Proving Temple's hypothesis for ¹Σ⁺, ³Σ⁺ and ³Π in HeH₃³⁺ (line, R = 1 bohr)

Two electrons move in the continuum around fixed nuclei: H(1), He, H(2) and H(3) lie on a line in that order, with spacing R, where R = 1. In atomic units Ĥ = h₁ + h₂ + 1/r₁₂, with h = −∇²/2 − 1/r_H(1) − 2/r_He − 1/r_H(2) − 1/r_H(3). Energies omit the nuclear repulsion, 1/1 + 2·2/1 + 1/2 + 2/2 + 1/3 ≈ 6.833. The point group is C∞v, of whose rotations about the z axis only multiples of 45° are used to sort the states. In each of the sectors ¹Σ⁺ (totally symmetric), ³Σ⁺ and ³Π (transforming like x), the levels are E₀ ≤ E₁ ≤ …, with each multiplet counted once. How much repulsion must a bound on E₁ keep for Temple's inequality to bound E₀?

Bounds are rounded outwards (lower ones and ρ down, upper ones up). Gaps and widths come from the printed numbers, and the gaps are rounded up.

For a normalized ψ of K symmetrized correlated Gaussians, λ = ⟨Ĥ⟩ is an upper bound and r = (Ĥ − λ)ψ is the residual. If λ < ρ ≤ E₁, then (Ĥ − E₀)(Ĥ − ρ) ≥ 0, which gives Temple's E₀ ≥ λ − ‖r‖²/(ρ − λ). Even with half its kinetic energy, h is certified to stay above −6.9. So with T the electrons' kinetic energy and any s > 0, Ĥ + c ≥ (T + s)/2 for c = 13.8 + s/2. Dividing the product by Ĥ + c discounts the residual's short wavelengths, and gives the weighted bound E₀ ≥ λ − μ(ρ + c)/(ρ − λ) for a certified μ ≥ 2⟨r|(T + s)⁻¹|r⟩. Both norms are rounded up far enough to cover the rounding of λ.

The states of h below −0.59 are counted by the eigenvalues above 1 of its Birman–Schwinger kernel. Expanding that in 2024 Sturmians, with a bound on the rest, shows that eigenvalue number 31 is at most 0.98, so there are only 30: 10×σ + 6×π + 3×δ + φ. Gaussian orbitals |i⟩ approximate those, and 3×σ + 2×π more, marked °, allow for correlation. Bounds on their residuals prove h ≥ Σ eᵢ|i⟩⟨i| − 0.59(1 − P), where P projects on all 37. These are the main ones used below, with their radius about the centre of charge, their mean inverse distance from each kind of centre (which shows where they sit) and their e:

orbital | √⟨r²⟩ | ⟨1/r_H(1)⟩ | ⟨1/r_He⟩ | ⟨1/r_H(2)⟩ | ⟨1/r_H(3)⟩ | e
1σ | 0.862 | 0.95 | 2.06 | 1.10 | 0.55 | −4.487
2σ | 1.40 | 0.76 | 0.87 | 1.25 | 1.01 | −2.963
3σ | 1.92 | 0.97 | 0.86 | 0.65 | 0.68 | −2.107
1π | 1.65 | 0.59 | 0.78 | 0.70 | 0.49 | −2.062
4σ | 2.2 | 0.51 | 0.63 | 0.54 | 0.61 | −1.562
5σ | 2.8 | 0.45 | 0.52 | 0.68 | 0.53 | −1.364
2π | 2.4 | 0.49 | 0.50 | 0.52 | 0.51 | −1.356
3π | 3.5 | 0.35 | 0.41 | 0.39 | 0.31 | −1.065
6σ | 3.9 | 0.43 | 0.42 | 0.33 | 0.29 | −1.016
4π | 3.6 | 0.34 | 0.33 | 0.33 | 0.35 | −0.821
9σ | 4.9 | 0.26 | 0.29 | 0.34 | 0.29 | −0.760
5π | 4.7 | 0.28 | 0.29 | 0.30 | 0.28 | −0.760
10σ | 6.4 | 0.25 | 0.25 | 0.21 | 0.18 | −0.611
11σ° | 2.7 | 0.67 | 0.80 | 1.25 | 1.12 | −0.439
7π° | 2.8 | 0.61 | 0.74 | 0.76 | 0.54 | −0.275
13σ° | 2.8 | 0.93 | 1.91 | 0.66 | 0.42 | 0.027

Without repulsion a configuration has its bare energy, the sum of its e. A state with an electron outside P is only known to lie above −4.487 − 0.59 = −5.077, a ceiling on every bound from these orbitals. Bazley's projection restores part of the repulsion: by Cauchy–Schwarz, 1/r₁₂ is at least the operator that is (Q r₁₂ Q)⁻¹ on a set Q of configurations and 0 elsewhere, so that replacement lowers every level. A bound is set either by an eigenvalue of the matrix inside Q or by something left outside. Q starts from the lowest two configurations. Each later step adds the lowest one outside if that holds the bound down, and otherwise the one that gains most at that step. The first few give a certificate: with their bare energies D on a diagonal and a rounded matrix M ≥ Q r₁₂ Q, completing squares in D + M⁻¹ − x leaves as many negative ones as there are eigenvalues below x. That is done with the exact M⁻¹ and shown rounded, without terms under 0.0005, and rounding M and x can leave it a little below the table's row for the same configurations. The conclusions use each table's last row, and not these short certificates. Each table also shows how far below λ the two bounds on E₀ fall with that ρ, rounded up.

¹Σ⁺ has 13·14/2 (σ⊗σ) + 8·9/2 (π⊗π) + 3·4/2 (δ⊗δ) + 1·2/2 (φ⊗φ) = 134 configurations. With K = 256 (62 s), λ = −7.7883940, ‖r‖² = 0.0935, s = 2, c = 14.8 and μ = 6.31×10⁻⁶.

added to Q | its bare energy | ρ set by | ρ | ρ − λ | Temple gap | weighted gap
nothing |  | 1σ 2σ | −7.450 | 0.3383940 | 0.277 | 0.0001371
(1σ)² | −4.487 − 4.487 = −8.974 | 1σ 2σ | −7.450 | 0.3383940 | 0.277 | 0.0001371
1σ 2σ | −4.487 − 2.963 = −7.450 | Q's matrix | −6.727 | 1.0613940 | 0.0881 | 0.0000480
1σ 5σ | −4.487 − 1.364 = −5.851 | Q's matrix | −6.706 | 1.0823940 | 0.0864 | 0.0000472
1σ 4σ | −4.487 − 1.562 = −6.049 | Q's matrix | −6.698 | 1.0903940 | 0.0858 | 0.0000469
1σ 11σ° | −4.487 − 0.439 = −4.926 | Q's matrix | −6.692 | 1.0963940 | 0.0853 | 0.0000467
1σ 9σ | −4.487 − 0.760 = −5.247 | Q's matrix | −6.684 | 1.1043940 | 0.0847 | 0.0000464
all 134 |  | Q's matrix | −6.640 | 1.1483940 | 0.0815 | 0.0000449

Dropping the repulsion already gives ρ > λ. For the first three, with x = −6.707:

rows of M | rows of M⁻¹, to four decimals | diagonal of D + M⁻¹ − x
1.027  −0.130  −0.036 | 0.9871  0.0981  0.0266 | −1.2799
−0.130  1.411  −0.378 | 0.0981  0.7458  0.1047 | 0.0028
−0.036  −0.378  2.727 | 0.0266  0.1047  0.3816 | 1.2376

The quadratic form is about −1.280(v₁ − 0.077v₂ − 0.021v₃)² + 1.238(v₃ + 0.086v₂)² + 0.0011v₂². Outside Q nothing is below 1σ 3σ at −6.594, so E₁ ≥ −6.707, against the table's −6.706.

³Σ⁺ has 13·12/2 (σ⊗σ) + 8·7/2 (π⊗π) + 3·2/2 (δ⊗δ) = 109 configurations. With K = 256 (58 s), λ = −6.813586, ‖r‖² = 0.0926, s = 2, c = 14.8 and μ = 1.32×10⁻⁵.

added to Q | its bare energy | ρ set by | ρ | ρ − λ | Temple gap | weighted gap
nothing |  | 1σ 3σ | −6.594 | 0.219586 | 0.422 | 0.000494
1σ 2σ | −4.487 − 2.963 = −7.450 | 1σ 3σ | −6.594 | 0.219586 | 0.422 | 0.000494
1σ 3σ | −4.487 − 2.107 = −6.594 | Q's matrix | −6.070 | 0.743586 | 0.125 | 0.000155
1σ 6σ | −4.487 − 1.016 = −5.503 | Q's matrix | −6.060 | 0.753586 | 0.123 | 0.000154
1σ 13σ° | −4.487 + 0.027 = −4.460 | Q's matrix | −6.054 | 0.759586 | 0.122 | 0.000152
1σ 10σ | −4.487 − 0.611 = −5.098 | 1σ 4σ | −6.049 | 0.764586 | 0.122 | 0.000152
1σ 4σ | −4.487 − 1.562 = −6.049 | Q's matrix | −6.048 | 0.765586 | 0.121 | 0.000151
all 109 |  | Q's matrix | −6.026 | 0.787586 | 0.118 | 0.000148

Dropping the repulsion already gives ρ > λ. For the first three, with x = −6.061:

rows of M | rows of M⁻¹, to four decimals | diagonal of D + M⁻¹ − x
1.755  −0.145  −0.016 | 0.5736  0.0450  0.0080 | −0.8154
−0.145  1.927  −0.436 | 0.0450  0.5370  0.0650 | 0.0040
−0.016  −0.436  3.613 | 0.0080  0.0650  0.2847 | 0.8427

The quadratic form is about 0.843(v₃ + 0.009v₁ + 0.077v₂)² − 0.815(v₁ − 0.054v₂)² + 0.0014v₂². Outside Q nothing is below 1σ 4σ at −6.049, so E₁ ≥ −6.061, against the table's −6.060.

³Π has 13·8 (σ⊗π) + 8·3 (π⊗δ) + 3·1 (δ⊗φ) = 131 configurations. With K = 256 (99 s), λ = −5.930666, ‖r‖² = 0.0810, s = 5, c = 16.3 and μ = 2.02×10⁻⁵. This ψ also reaches ³Φ, which Bazley's bound puts above −5.077.

added to Q | its bare energy | ρ set by | ρ | ρ − λ | Temple gap | weighted gap
nothing |  | 1σ 2π | −5.843 | 0.087666 | 0.924 | 0.002410
1σ 1π | −4.487 − 2.062 = −6.549 | 1σ 2π | −5.843 | 0.087666 | 0.924 | 0.002410
1σ 2π | −4.487 − 1.356 = −5.843 | 1σ 3π | −5.552 | 0.378666 | 0.214 | 0.000574
1σ 3π | −4.487 − 1.065 = −5.552 | Q's matrix | −5.427 | 0.503666 | 0.161 | 0.000437
1σ 5π | −4.487 − 0.760 = −5.247 | Q's matrix | −5.420 | 0.510666 | 0.159 | 0.000431
1σ 7π° | −4.487 − 0.275 = −4.762 | Q's matrix | −5.412 | 0.518666 | 0.157 | 0.000425
2σ 4π | −2.963 − 0.821 = −3.784 | Q's matrix | −5.411 | 0.519666 | 0.156 | 0.000424
all 131 |  | Q's matrix | −5.403 | 0.527666 | 0.154 | 0.000418

Dropping the repulsion already gives ρ > λ. For the first three, with x = −5.428:

rows of M | rows of M⁻¹, to four decimals | diagonal of D + M⁻¹ − x
1.797  −0.123  −0.432 | 0.5760  0.0261  0.0737 | −0.5450
−0.123  2.420  0.105 | 0.0261  0.4150  −0.0097 | 0.0000
−0.432  0.105  3.337 | 0.0737  −0.0097  0.3095 | 0.1855

The quadratic form is about −0.545(v₁ − 0.048v₂ − 0.135v₃)² + 0.196(v₃ − 0.031v₂)² + 0.0010v₂². Outside Q nothing is below 1σ 4π at −5.308, so E₁ ≥ −5.428, against the table's −5.427.

Below, E₀ is enclosed by λ and the smallest gap. Separate Ritz calculations bound E₁ from above. The width of E₀'s enclosure is given relative to the ionization energy (the ion's ground energy, from a separate trial function, less this level's upper bound: −4.485 + 7.788 = 3.303 for ¹Σ⁺, −4.485 + 6.813 = 2.328 for ³Σ⁺, −4.485 + 5.930 = 1.445 for ³Π).

sector | leading configurations of E₀ → E₁ (uncertified) | E₀ | width | E₁ | E₁ − E₀
¹Σ⁺ | (1σ)² (95%) → 1σ 2σ (92%) | [−7.7884389, −7.7883940] | 0.0014% | [−6.64, −6.590] | [1.148, 1.199]
³Σ⁺ | 1σ 2σ (98%) → 1σ 3σ (97%) | [−6.813734, −6.813586] | 0.0064% | [−6.026, −6.007] | [0.787, 0.807]
³Π | 1σ 1π (96%) → 1σ 2π (93%) | [−5.931084, −5.930666] | 0.029% | [−5.403, −5.387] | [0.527, 0.545]

The second Ritz value of ψ's Gaussians, −6.000 in ³Σ⁺ and −5.381 in ³Π, is above E₁ and would be a false ρ. The lowest triplet is ³Σ⁺, as the same methods give ³Π ≥ −5.931084, ³Δ ≥ −5.270 and at least −5.077 in every other sector.